²⁴Ne in the d5/2–s1/2–d3/2 shell model with a Gaussian force

²⁴Ne is modelled as two protons and six neutrons outside an inert ¹⁶O core, in the finite basis of the orbits 0d5/2, 1s1/2 and 0d3/2 at ε = 0, 0.9 and 5.1 MeV. They interact only through the force v exp(−r₁₂²/(0.8 b)²), for oscillator orbitals of length b, with v = −48, −32, 0 and 0 MeV in triplet-even, singlet-even, triplet-odd and singlet-odd states. Bound the ground-state energy E, the lowest of 7,562 levels.

Bounds are rounded outwards (lower ones down, upper ones up). Gaps come from the printed numbers, and each set of other percentages is rounded to sum to 100%, counting any unlisted rest.

Diagonal elements of the interaction V, in MeV:
d5/2–d5/2, J = 0…5: −1.87, −1.59, −0.57, −1.15, −0.30, −2.24
d5/2–s1/2, J = 2, 3: −0.83, −2.08 (T = 0) and −0.83, 0 (T = 1)
d5/2–d3/2, J = 1…4: −3.49, −1.78, −0.99, −2.24 (T = 0) and 0, −0.28, 0, −1.19 (T = 1)
s1/2–s1/2, J = 0, 1: −1.65, −2.47
s1/2–d3/2, J = 1, 2: −2.08, −1.25 (T = 0) and 0, −0.56 (T = 1)
d3/2–d3/2, J = 0…3: −1.25, −1.37, −0.33, −1.87
Between J = 0 pairs in d5/2, s1/2, d3/2, V ≈ [−1.87, −0.61, −1.53; −0.61, −1.65, −0.49; −1.53, −0.49, −1.25].

Average over all determinants of protons (d5/2)², neutrons (d5/2)⁶. Pair counts times means of the unrounded V, isospin 0 then 1, are 7·(−1.783) + 21·(−0.493) for d5/2–d5/2. With Σε = 0, this centroid gives E ≤ −22.83.

H is the sum over 28 pairs of V + (ε₁ + ε₂)/7, whose lowest eigenvalues, with their (J, T), are at least −4.681 (1, 0), −3.035 (0, 1), −2.913 (3, 0) and −2.486 (2, 0). So E ≥ 28·(−4.681) ≥ −131.07. By Yang's bound one pair state holds at most 8·18/(2·24) = 3 pairs, so filling the multiplets gives E ≥ 9·(−4.681) + 9·(−3.035) + 10·(−2.913) ≥ −98.58.

Minimizing ⟨H⟩ over two-body density matrices that obey necessary conditions gives a lower bound. Coupled to good angular momentum, the matrix has 63 entries, with ⟨T²⟩ ≥ 6. D, Q and G require ⟨O†O⟩ ≥ 0 for O = aa, a†a† and a†a, and T1 and T2 require ⟨O†O + OO†⟩ ≥ 0 for a†a†a† and a†a†a, in blocks labelled by the rank and isospin of O. Where a row's optimum clearly violates a block not yet imposed, one is named. The last row gives up isospin averaging, to fix exactly Z = 2 valence protons.
conditions | blocks, largest size | E ≥ | gap | violated eigenvalue | time
D | 10, 5 | −96.50 | 1391% | G(1, 0): −2.2 | 40 ms
DQ | 20, 5 | −96.50 | 1391% | G(1, 0): −2.2 | 60 ms
DG | 22, 8 | −34.67 | 140% | T2(3/2, 1/2): −0.22 | 0.1 s
DQG | 32, 8 | −34.67 | 140% | T2(3/2, 1/2): −0.22 | 0.1 s
+T1 | 45, 22 | −34.29 | 132% | T2(5/2, 1/2): −0.18 | 0.2 s
+T2 | 60, 66 | −30.82 | 62% | – | 1 s
+sharp Z | 64, 130 | −28.25 | 9.7% | – | 17 s
From above, Hartree–Fock (0.2 s) gives −24.93 and diagonalization (7,562 states, 0.6 s) gives −27.77. So −28.25 ≤ E ≤ −27.77 MeV, with the lower bound from the +sharp Z row, whose own certificate isn't printed. Gaps to that upper bound are shares of 4.94 MeV, the trial state's gain below the centroid.

In the trial state, the DQG certificate's squares make up its gap of 6.90 MeV (G 66%, D 34%). Of its 12 G blocks, these matter most. Listed, from unrounded values, are the lowest eigenvalue at the DQ optimum, the MeV lost if the block is dropped, its squares' value in the trial state, and the main transitions in its leading square.
block | eigenvalue | loss | value | transitions
(1, 0) | −2.20 | 8.6 | 0.12 | 56% d3/2→d5/2, 26% d3/2→d3/2, 13% s1/2→s1/2
(3, 0) | −2.10 | 2.9 | 0.60 | 58% d3/2→d5/2, 24% d3/2→d3/2, 10% d5/2→s1/2
(1, 1) | −0.48 | 1.6 | 2.10 | 52% d3/2→d5/2, 18% d5/2→d5/2, 12% s1/2→s1/2
(2, 0) | −2.13 | 1.5 | 0.35 | 68% d3/2→s1/2, 17% s1/2→d5/2, 6% d5/2→s1/2
(2, 1) | −0.41 | 1.2 | 1.39 | 32% d3/2→s1/2, 20% s1/2→d5/2, 20% d3/2→d5/2

The orbits' occupations (uncertified), and the number of pairs in the fullest J = 0 isotriplet, with I the total spin:
optimum | d5/2 | s1/2 | d3/2 | pairs | ⟨I²⟩
DQ | 4.83 | 1.44 | 1.73 | 21.00 | −284.9
DQG | 5.34 | 1.80 | 0.86 | 1.27 | 0.2
+T1 | 5.08 | 1.70 | 1.21 | 1.09 | 0.1
+T2 | 5.85 | 1.55 | 0.60 | 1.74 | 1.2
Hartree–Fock | 5.06 | 2.68 | 0.26 | 1.45 | 11.9
diagonalization | 6.34 | 1.32 | 0.33 | 2.21 | 0

The lowest level of each of these spins, with the same H, has these two lower bounds and upper bound:
I | DQG | +T2, proton number fixed exactly | E ≤
0 | −34.66 | −28.25 | −27.77
2 | −34.44 | −27.89 | −26.65
4 | −33.70 | −26.96 | −25.41
6 | −32.41 | −25.26 | −23.70
8 | −30.45 | −22.48 | −21.32
10 | −27.24 | −17.91 | −17.79
These figures can't order I = 2 against I = 0. Above the I = 0 level, I = 4 lies at 0.81 to 2.84, I = 6 lies at 2.51 to 4.55 and I = 8 lies at 5.29 to 6.93 MeV, and I = 10 lies above it too.